Bottom of the lowest band, from local energies, in an orthorhombic lattice with space group P222₁

A particle in the infinite continuum has H = −∇² + V, where

V = 1.5 C₁ − C₂ − 1.5 C₃ + 0.8 C₄
C₁ = cos x
C₂ = cos x cos y
C₃ = sin x cos z
C₄ = sin y sin z

The coordinates are the phases bᵢ·r of the cell's reciprocal basis, so ∇² = ∂x² + 1.5∂y² + 2∂z², with energies in units of ħ²b₁²/2m. Reciprocal vectors G = (h, j, l) have integer entries, and |G|² = h² + 1.5j² + 2l². Bound the least energy E₀, which is measured from V's mean.

Bounds are rounded outwards (lower ones down, upper ones up). Percentages come from the printed numbers.

Term by term V ≥ −(1.5×1 + 1×1 + 1.5×1 + 0.8×1) = −4.8, and subdividing the cell proves V ≥ v = −2.92. To improve on E₀ ≥ −2.92, write H = (∇ + ∇S)†·(∇ + ∇S) + ε, with S real and periodic. Here ε = V + ∇²S − |∇S|² is the local energy of exp(−S). The first term is nonnegative and annihilates exp(−S), so min ε ≤ E₀ ≤ max ε (Barta).

Build S from C₁, C₂, C₃ and C₄. Each symmetrized wave C below has −∇²C = tC, so its coefficient in ∇Cᵢ·∇Cⱼ is that in CᵢCⱼ times (tᵢ + tⱼ − t)/2.

wave | t | size at most
C₁ | 1 | 1
C₂ | 2.5 | 1
C₃ | 3 | 1
C₄ | 3.5 | 1
C₅ = cos y | 1.5 | 1
C₆ = cos 2x | 4 | 1
C₇ = cos x sin y sin z | 4.5 | 1
C₈ = cos 2x cos y | 5.5 | 1
C₉ = sin 2x cos z | 6 | 1
C₁₀ = cos 2y | 6 | 1
C₁₁ = sin 2x cos y cos z | 7.5 | 1
C₁₂ = cos 2z | 8 | 1
C₁₃ = cos x sin 2y sin z | 9 | 1
C₁₄ = cos 2x cos 2y | 10 | 1
C₁₅ = sin x sin y sin 2z | 10.5 | 1
C₁₆ = cos 2x cos 2z | 12 | 1
C₁₇ = cos 2y cos 2z | 14 | 1

C₁² = 1/2 + (1/2) C₆, so |∇C₁|² = 1/2 − (1/2) C₆
C₁C₂ = (1/2) C₅ + (1/2) C₈, so ∇C₁·∇C₂ = (1/2) C₅ − (1/2) C₈
C₁C₃ = (1/2) C₉, so ∇C₁·∇C₃ = −(1/2) C₉
C₁C₄ = C₇, so ∇C₁·∇C₄ = 0
C₂² = 1/4 + (1/4) C₆ + (1/4) C₁₀ + (1/4) C₁₄, so |∇C₂|² = 5/8 + (1/8) C₆ − (1/8) C₁₀ − (5/8) C₁₄
C₂C₃ = (1/2) C₁₁, so ∇C₂·∇C₃ = −(1/2) C₁₁
C₂C₄ = (1/2) C₁₃, so ∇C₂·∇C₄ = −(3/4) C₁₃
C₃² = 1/4 − (1/4) C₆ + (1/4) C₁₂ − (1/4) C₁₆, so |∇C₃|² = 3/4 − (1/4) C₆ − (1/4) C₁₂ + (3/4) C₁₆
C₃C₄ = (1/2) C₁₅, so ∇C₃·∇C₄ = −C₁₅
C₄² = 1/4 − (1/4) C₁₀ − (1/4) C₁₂ + (1/4) C₁₇, so |∇C₄|² = 7/8 − (1/8) C₁₀ + (1/8) C₁₂ − (7/8) C₁₇

For S = s₁C₁ + s₂C₂ + s₃C₃ + s₄C₄, ε has mean −0.5 s₁² − 0.625 s₂² − 0.75 s₃² − 0.875 s₄², and its terms include C₁ times 1.5 − s₁, C₂ times −1 − 2.5 s₂, C₃ times −1.5 − 3 s₃ and C₄ times 0.8 − 3.5 s₄.

The coefficients 1.5, −0.4, −0.5 and 8/35 would make ∇²S cancel V. Tuned for a term-by-term estimate, S = −0.4 C₂ − 0.49 C₃ + 0.23 C₄ gives
ε = −0.3263625 + 1.5 C₁ − 0.03 C₃ − 0.005 C₄ + 0.040025 C₆ + 0.0266125 C₁₀ + 0.196 C₁₁ + 0.0534125 C₁₂ − 0.138 C₁₃ + 0.1 C₁₄ − 0.2254 C₁₅ − 0.180075 C₁₆ + 0.0462875 C₁₇.
The waves add up to at most 2.541 in size, so E₀ ≥ −2.87.

Tuned for the true minimum, S = 0.52 C₁ − 0.33 C₂ − 0.34 C₃ + 0.18 C₄ gives
ε = −0.3183125 + 0.98 C₁ − 0.175 C₂ − 0.48 C₃ + 0.17 C₄ + 0.1716 C₅ + 0.1504875 C₆ − 0.1716 C₈ − 0.1768 C₉ + 0.0176625 C₁₀ + 0.1122 C₁₁ + 0.02485 C₁₂ − 0.0891 C₁₃ + 0.0680625 C₁₄ − 0.1224 C₁₅ − 0.0867 C₁₆ + 0.02835 C₁₇.
At (π, π/2, 0), ε ≈ −1.32, and subdivision proves −1.38 ≤ ε ≤ 1.3 everywhere.

Since min ε is concave in S, it can be maximized numerically, and then proved by subdivision. The listed waves join S in order of their terms' sizes in the last ε above. The shortfall is measured from the upper end of −1.0202 ≤ E₀ ≤ −1.0201, which Ritz's method and a Schur complement give in 545 fully symmetric functions (the ground state is positive, so it has that symmetry).

waves in S | rounded coefficients of C₁, C₂, C₃, C₄ | E₀ ≥ | relative shortfall | time
C₁, C₂, C₃ and C₄ | 0.52, −0.33, −0.34, 0.18 | −1.377 | 35% | 94 ms
+ C₅, C₉ | 0.73, −0.12, −0.34, 0.18 | −1.267 | 24% | 0.1 s
+ C₆, C₈, C₁₅ | 0.90, −0.20, −0.36, 0.19 | −1.206 | 18% | 0.2 s
+ C₇, C₁₀, C₁₁, C₁₂, C₁₃, C₁₄, C₁₆, C₁₇ | 0.90, −0.25, −0.40, 0.20 | −1.091 | 7.0% | 0.5 s
+ 17 more from the previous row's ε | 1.0, −0.27, −0.42, 0.21 | −1.059 | 3.8% | 1.1 s

Add one wave to C₁, C₂, C₃ and C₄ and optimize again, for six of the 13 others. C₅ with a rounded coefficient of 0.23 gives E₀ ≥ −1.268 (removing 31% of the shortfall), C₆ with 0.031 gives −1.355 (6.2%) and C₈ with −0.040 gives −1.302 (21%). C₉, C₁₁ and C₁₅ each remove little or nothing.

Second-order perturbation theory gives −1.5²×(1/2)/1 − 1²×(1/4)/2.5 − 1.5²×(1/4)/3 − 0.8²×(1/4)/3.5 ≈ −1.458, which is provably too low, by about 43% of |E₀|.